Heisenberg ladder of six spins with a staggered mode

With Pauli matrices X, Y, Z, and no cut-off on the quanta, whose energy is the unit,
H = h + a†a + gV(a + a†), g = 0.3,
h = 0.5(Z₁ + Z₂ + Z₃ + Z₄ + Z₅ + Z₆) + X₁X₂ + Y₁Y₂ + Z₁Z₂ + X₁X₄ + Y₁Y₄ + Z₁Z₄ + X₂X₃ + Y₂Y₃ + Z₂Z₃ + X₂X₅ + Y₂Y₅ + Z₂Z₅ + X₃X₆ + Y₃Y₆ + Z₃Z₆ + X₄X₅ + Y₄Y₅ + Z₄Z₅ + X₅X₆ + Y₅Y₆ + Z₅Z₆,
V = Z₁ − Z₂ + Z₃ − Z₄ + Z₅ − Z₆.
Enclose the lowest energy E.

Bounds are rounded outwards (lower ones down, upper ones up). Gaps come from the printed numbers.

h has the lowest level −12.518. With |A|² = A†A, dropping |a + gV|² leaves h − 0.09V² ≥ −14.411, where
V² = 6 − 2(Z₁Z₂ − Z₁Z₃ + Z₁Z₄ − Z₁Z₅ + Z₁Z₆ + Z₂Z₃ − Z₂Z₄ + Z₂Z₅ − Z₂Z₆ + Z₃Z₄ − Z₃Z₅ + Z₃Z₆ + Z₄Z₅ − Z₄Z₆ + Z₅Z₆).
The bound ignores the commutators
C = [h, V] = 4i(X₁Y₂ − Y₁X₂ + X₁Y₄ − Y₁X₄ − X₂Y₃ + Y₂X₃ − X₂Y₅ + Y₂X₅ + X₃Y₆ − Y₃X₆ − X₄Y₅ + Y₄X₅ + X₅Y₆ − Y₅X₆),
D = [V, C] = −16(X₁X₂ + Y₁Y₂ + X₁X₄ + Y₁Y₄ + X₂X₃ + Y₂Y₃ + X₂X₅ + Y₂Y₅ + X₃X₆ + Y₃Y₆ + X₄X₅ + Y₄Y₅ + X₅X₆ + Y₅Y₆),
C†C = 224 − 32(Z₁Z₂ − X₁X₃ − Y₁Y₃ + Z₁Z₄ + Z₂Z₃ + Z₂Z₅ + Z₃Z₆ + Z₄Z₅ − X₄X₆ − Y₄Y₆ + Z₅Z₆) + 64(X₁X₅ + Y₁Y₅ + X₂X₄ + Y₂Y₄ + X₂X₆ + Y₂Y₆ + X₃X₅ + Y₃Y₅) − 32(X₁X₂Y₃Y₄ − X₁Y₂X₃Y₄ − Y₁X₂Y₃X₄ + Y₁Y₂X₃X₄ − X₁Y₂X₃Y₆ + X₁Y₂Y₃X₆ + Y₁X₂X₃Y₆ − Y₁X₂Y₃X₆ + X₁X₂Y₄Y₅ + X₁Y₂X₄Y₅ + Y₁X₂Y₄X₅ + Y₁Y₂X₄X₅ − X₁Y₂X₅Y₆ + X₁Y₂Y₅X₆ + Y₁X₂X₅Y₆ − Y₁X₂Y₅X₆ − X₁X₃Y₄Y₆ + X₁Y₃Y₄X₆ + Y₁X₃X₄Y₆ − Y₁Y₃X₄X₆ − X₁Y₄X₅Y₆ + X₁Y₄Y₅X₆ + Y₁X₄X₅Y₆ − Y₁X₄Y₅X₆ − X₂Y₃X₄Y₅ + X₂Y₃Y₄X₅ + Y₂X₃X₄Y₅ − Y₂X₃Y₄X₅ + X₂X₃Y₅Y₆ + X₂Y₃X₅Y₆ + Y₂X₃Y₅X₆ + Y₂Y₃X₅X₆ + X₃X₄Y₅Y₆ − X₃Y₄X₅Y₆ − Y₃X₄Y₅X₆ + Y₃Y₄X₅X₆) + 64(X₁Y₂Y₄X₅ + Y₁X₂X₄Y₅ + X₂Y₃Y₅X₆ + Y₂X₃X₅Y₆).

Eigenstates have ⟨[H, Va]⟩ = ⟨(C − V)a − gV²⟩ = 0. Adding cg times this and its adjoint turns the square into |a + g(1 − c)V − gcC|², and leaves h − g²[(1 + c²)V² − c(1 − c)D + c²C†C]. Its lowest level, a lower bound on E for any c, is at least −13.963 at c = 0.05, −13.678 at 0.1, −13.552 at 0.15, −14.441 at 0.2 and −16.226 at 0.25 (near the best of eleven values tried, 20 ms in all). For c = 0.15 the operator is
h − 0.092025V² + 0.011475D − 0.002025C†C.

The adiabatic bound works with the coordinate q = (a + a†)/2 instead. The zero-point energy of an oscillator of frequency κ gives a†a ≥ (1 − κ²)q² − (1 − κ)/2, and what is left can be minimized at each q. The lowest level of h + 0.6qV is concave in q, so it lies above its chords, and its slope is at most 3.6 in size. At q = 0, ±0.4, …, ±2.4 it is at least −12.518, −12.818, −13.56, −14.533, −15.629, −16.8, −18.021. With κ = 0.15 the worst piece is −11.245 − 2.74q + 0.9775q² − 0.425, at q ≈ 1.402, so E ≥ −13.591. A finer and wider grid gives −13.579 at κ = 0.15, and a coherent state at q = 1.4 gives E ≤ −13.108.

Ritz gives −12.881 with 1 quantum, −13.035 with 2, −13.195 with 4 and −13.2534 with 8. From below, E ≥ x if every 64×64 pivot Fₙ = h + n − x − (n + 1)g²VFₙ₊₁⁻¹V is positive, where a completed square shows Fₙ ≥ n/2 for large n. With that and Ritz at 28 quanta, E is in [−13.2545436, −13.2545435] (0.1 s). Relative to the shift from h's level (≈ 0.737) the gaps are 157% (square), 40% (commutator) and 44% (adiabatic).

uncertified means | h | V² | D | C†C
lowest level at c = 0 | −12.32 | 23.28 | 118.64 | 211.15
at c = 0.15 | −12.10 | 25.19 | 110.36 | 196.49
Ritz state, with ⟨a†a⟩ ≈ 1.3 | −11.55 | 24.86 | 102.39 | 360.93

As g varies, with the lower bounds on the left:
g | square | commutator (c) | adiabatic (κ) | E | coherent state
0.075 | −12.624 | −12.566 (0.15) | −12.553 (0.93) | [−12.543, −12.542] | −12.517
0.15 | −12.953 | −12.720 (0.15) | −12.663 (0.75) | [−12.625, −12.624] | −12.517
0.225 | −13.532 | −13.015 (0.15) | −12.914 (0.35) | [−12.803, −12.802] | −12.533
0.3 | −14.411 | −13.552 (0.15) | −13.579 (0.15) | [−13.255, −13.254] | −13.108
0.45 | −17.305 | −16.549 (0.05) | −16.604 (0.05) | [−16.142, −16.141] | −16.112
0.6 | −22.030 | −21.270 (0.05) | −21.680 (0) | [−21.193, −21.192] | −21.178